Effective mass along ∇x from the ground state's density, in a square lattice with plane group p4mm

In the infinite continuum, H = −∇² + (∇²√ρ)/√ρ has ground state √ρ, where

ρ = 1 + 0.9 C₁ + 0.35 C₂ − 0.6 C₃
C₁ = cos x cos y
C₂ = cos 2x + cos 2y
C₃ = cos 2x cos y + cos x cos 2y

For small k along ∇x the lowest band is φ|k|². Bound φ = m/m*, which is also a mean-field condensate's superfluid fraction at this density.

Bounds are rounded outwards (lower ones down, upper ones up). Percentages come from the printed numbers.

For periodic u, the state √ρ exp(iκ(x + u)) has energy κ²J, where J = ⟨ρ|∇(x + u)|²⟩ is a mean over the cell. The best u is exact to order κ², so φ = min J. Subdivision and a term-by-term estimate prove 0.1 ≤ ρ ≤ 3.8, so φ ≥ 0.1. By Cauchy–Schwarz, any conserved current also gives a lower bound. A uniform one gives φ ≥ 1/⟨1/ρ⟩ ≥ 0.51, and straight streamlines (Leggett) the mean of each line's harmonic mean, φ ≥ 0.61. At fixed x, ρ averages to 1 + 0.35 cos 2x, so the best u(x) gives the harmonic mean of that, φ ≤ 0.94.

Any u has a residual r = ∇·ρ∇(x + u), and correcting it would lower J by exactly ⟨r (−∇·ρ∇)⁻¹ r⟩. Replacing ρ there by its extremes puts the minimum between J − R/0.1 and J − R/3.8, where R = ⟨r (−∇²)⁻¹ r⟩. These 17 waves are needed, with −∇²f = tf:

wave | t | mean square
f₁ = sin x cos y | 2 | 1/4
f₂ = sin 2x | 4 | 1/2
f₃ = sin 2x cos y | 5 | 1/4
f₄ = sin x cos 2y | 5 | 1/4
f₅ = sin x | 1 | 1/2
f₆ = sin 2x cos 2y | 8 | 1/4
f₇ = sin 3x | 9 | 1/2
f₈ = sin 3x cos y | 10 | 1/4
f₉ = sin x cos 3y | 10 | 1/4
f₁₀ = sin 3x cos 2y | 13 | 1/4
f₁₁ = sin 2x cos 3y | 13 | 1/4
f₁₂ = sin 4x | 16 | 1/2
f₁₃ = sin 4x cos y | 17 | 1/4
f₁₄ = sin x cos 4y | 17 | 1/4
f₁₅ = sin 3x cos 3y | 18 | 1/4
f₁₆ = sin 4x cos 2y | 20 | 1/4
f₁₇ = sin 2x cos 4y | 20 | 1/4

∇x·∇C₁ = −f₁, ∇x·∇C₂ = −2 f₂ and ∇x·∇C₃ = −2 f₃ − f₄. So u = 0 has r = −0.9 f₁ − 0.7 f₂ + 1.2 f₃ + 0.6 f₄ and R = 0.9²×(1/4)/2 + 0.7²×(1/2)/4 + 1.2²×(1/4)/5 + 0.6²×(1/4)/5 ≈ 0.2525, giving −1.53 ≤ φ ≤ 0.94, which gains nothing from below. Next vary u in f₁, f₂, f₃ and f₄.

−∇·(C₁∇f₁) = (1/2) f₂ + f₆
−∇·(C₂∇f₁) = 2 f₈ + 2 f₉
−∇·(C₃∇f₁) = (1/4) f₃ − (1/4) f₄ + (1/4) f₅ + (3/4) f₇ + (5/4) f₁₀ + (5/4) f₁₁
−∇·(C₁∇f₂) = f₁ + 3 f₈
−∇·(C₂∇f₂) = 4 f₆ + 4 f₁₂
−∇·(C₃∇f₂) = f₄ + 3 f₁₀ + 4 f₁₃
−∇·(C₁∇f₃) = f₄ + (1/2) f₅ + (3/2) f₇ + 2 f₁₀
−∇·(C₂∇f₃) = (3/2) f₃ + (7/2) f₁₁ + (9/2) f₁₃
−∇·(C₃∇f₃) = (1/4) f₁ + (5/4) f₈ + (5/4) f₉ + 2 f₁₂ + (9/4) f₁₅ + (5/2) f₁₆
−∇·(C₁∇f₄) = f₃ + 2 f₁₁
−∇·(C₂∇f₄) = −(3/2) f₄ + (1/2) f₅ + (7/2) f₁₀ + (9/2) f₁₄
−∇·(C₃∇f₄) = −(1/4) f₁ + (1/2) f₂ + (5/4) f₈ − (5/4) f₉ + (9/4) f₁₅ + (5/2) f₁₇

With coefficients c₁, c₂, c₃ and c₄, J = 1 + 0.45 c₁ + 0.7 c₂ − 0.6 c₃ − 0.3 c₄ + 0.5 c₁² + 0.45 c₁c₂ − 0.075 c₁c₃ + 0.075 c₁c₄ + 2 c₂² − 0.3 c₂c₄ + 1.38125 c₃² + 0.45 c₃c₄ + 1.11875 c₄². Near its minimum, u = −0.39 f₁ − 0.12 f₂ + 0.19 f₃ + 0.09 f₄ has J ≈ 0.798 and
r = 0.003 f₁ − 0.0175 f₂ + 0.01075 f₃ + 0.01275 f₄ − 0.15975 f₅ + 0.519 f₆ − 0.432 f₇ + 0.807 f₈ + 0.348 f₉ − 0.96075 f₁₀ − 0.68725 f₁₁ + 0.396 f₁₂ − 0.58725 f₁₃ − 0.14175 f₁₄ + 0.378 f₁₅ + 0.285 f₁₆ + 0.135 f₁₇.
Then R ≈ 0.0912 (its largest parts being 19% from f₁₀, 18% from f₈ and 14% from f₅), so −0.12 ≤ φ ≤ 0.78. The best u has the symmetry of ∇x·∇ρ, and all such waves up to a cutoff give:

symmetrized waves in u | J ≤ | φ ≥ | φ ≤ | width/(1 − φ) | time
5 with t ≤ 5 | 0.79 | 0.00 | 0.77 | 250% | 1 ms
11 with t ≤ 13 | 0.73 | 0.51 | 0.73 | 71% | 0.7 ms
25 with t ≤ 32 | 0.705 | 0.619 | 0.702 | 27% | 5 ms
56 with t ≤ 72 | 0.695 | 0.679 | 0.695 | 5.2% | 1 ms
124 with t ≤ 157 | 0.6921 | 0.6900 | 0.6920 | 0.65% | 2 ms
273 with t ≤ 346 | 0.691744 | 0.691686 | 0.691743 | 0.018% | 14 ms
447 with t ≤ 569 | 0.6917352 | 0.6917311 | 0.6917351 | 0.0013% | 32 ms

So 1.4456401 ≤ m*/m ≤ 1.4456485. Second order in ρ − 1 gives 1 − 0.2525, which is provably too high, by about 18% of 1 − φ.

Changing the modulation gives:

ρ | second order | certified φ
1 + 0.45 C₁ + 0.175 C₂ − 0.3 C₃ | 0.937 | [0.937, 0.938]
1 + 0.35 C₂ − 0.6 C₃ | 0.849 | [0.823, 0.824]
1 + 0.9 C₁ + 0.35 C₂ | 0.838 | [0.844, 0.845]